The vorticity at which a superconducting disc nucleates in a uniform field

The linearized Ginzburg–Landau operator H = (−i∇ − A)² + 4r² acts on the continuum disc r < 1, with ∂ψ/∂r = −2ψ at r = 1. The field is B = 6, so A_φ = 3r. Which angular factor e^(imφ) has the lowest level E, and what is E?

Bounds are rounded outwards (lower ones down, upper ones up). Gaps come from the printed numbers.

The enclosed flux is Φ = 3r² quanta, and sector m has the potential (m − Φ)²/r² + 4r². Since 0 ≤ Φ ≤ 3, any m < 0 or m > 3 has a higher potential everywhere than the nearer of those two, and can't be lowest. Put x = r² and write the radial function as r^|m| f(x). For f > 0 obeying the boundary conditions, a sector's lowest level lies within the range of Hf/f (Barta). When its numerator and denominator are expanded in x^j(1 − x)^(n − j), with n the larger degree, Hf/f is a weighted mean of the ratios of their coefficients. Numerical solutions suggest separating the sectors at 7.4.

m = 0: Hf = −4x f″ − 4f′ + 13x f, with f′(1) = −f(1).
  f = 5 − 9x + 8x² − 4x³ + x⁴, f′ = −9 + 16x − 12x² + 4x³,
  Hf/f = (36 − 63x + 27x² + 40x³ − 52x⁴ + 13x⁵)/(5 − 9x + 8x² − 4x³ + x⁴).
The ratios are 36/5 ≈ 7.20, 117/16 ≈ 7.31, 135/22 ≈ 6.14, 103/16 ≈ 6.44, 37/6 ≈ 6.17, 1/1 ≈ 1.00, all below 7.4.

m = 1: Hf = −4x f″ − 8f′ − (6 − 13x)f, with f′(1) = −(3/2)f(1).
  f = 31 − 53x + 45x² − 23x³ + 7x⁴ − x⁵, f′ = −53 + 90x − 69x² + 28x³ − 5x⁴,
  Hf/f = (238 − 359x + 145x² + 163x³ − 221x⁴ + 97x⁵ − 13x⁶)/(31 − 53x + 45x² − 23x³ + 7x⁴ − x⁵).
The ratios are 238/31 ≈ 7.68, 1069/133 ≈ 8.04, 1920/245 ≈ 7.84, 1913/247 ≈ 7.74, 1118/143 ≈ 7.82, 357/45 ≈ 7.93, 50/6 ≈ 8.33, all above 7.4.

m = 2: Hf = −4x f″ − 12f′ − (12 − 13x)f, with f′(1) = −2f(1).
  f = 6 − 10x + 8x² − 4x³ + x⁴, f′ = −10 + 16x − 12x² + 4x³,
  Hf/f = (48 − 58x + 14x² + 56x³ − 64x⁴ + 13x⁵)/(6 − 10x + 8x² − 4x³ + x⁴).
The ratios are 48/6 ≈ 8.00, 182/20 ≈ 9.10, 262/28 ≈ 9.36, 230/20 ≈ 11.50, 98/7 ≈ 14.00, 9/1 ≈ 9.00, all above 7.4.

m = 3: Hf = −4x f″ − 16f′ − (18 − 13x)f, with f′(1) = −(5/2)f(1).
  f = 15 − 24x + 14x² − 3x³, f′ = −24 + 28x − 9x²,
  Hf/f = (114 + 67x − 348x² + 236x³ − 39x⁴)/(15 − 24x + 14x² − 3x³).
The ratios are 114/15 ≈ 7.60, 523/36 ≈ 14.53, 537/32 ≈ 16.78, 197/13 ≈ 15.15, 30/2 ≈ 15.00, all above 7.4.

So the ground state has m = 0. Polynomials fitted to flatten Hf/f about the numerical energies, checked exactly, for it and for m = 1, which lies about 1.10 higher:
degree | E ≥ | E ≤ | m = 1 level ≥ | ≤ | E's gap/splitting | seconds
3 | 6.0 | 7.3 | 6.8 | 8.6 | 1.2 | 0.008
4 | 6.67 | 6.85 | 7.75 | 7.98 | 0.16 | 0.01
6 | 6.7754 | 6.7771 | 7.8791 | 7.8814 | 0.0015 | 0.01
8 | 6.7763190 | 6.7763271 | 7.8802488 | 7.8802587 | 7.4e-6 | 0.02

The candidate sectors' lowest levels are about 6.776 (m = 0), 7.880 (m = 1), 10.313 (m = 2) and 14.536 (m = 3).

The lowest sector as B is scaled:
factor | m | lower | upper
0.3 | 0 | 4.2755 | 4.2756
0.55 | 0 | 4.9048 | 4.9049
0.85 | 0 | 6.0656 | 6.0657
1 | 0 | 6.7763 | 6.7764
1.1 | 0 | 7.2867 | 7.2868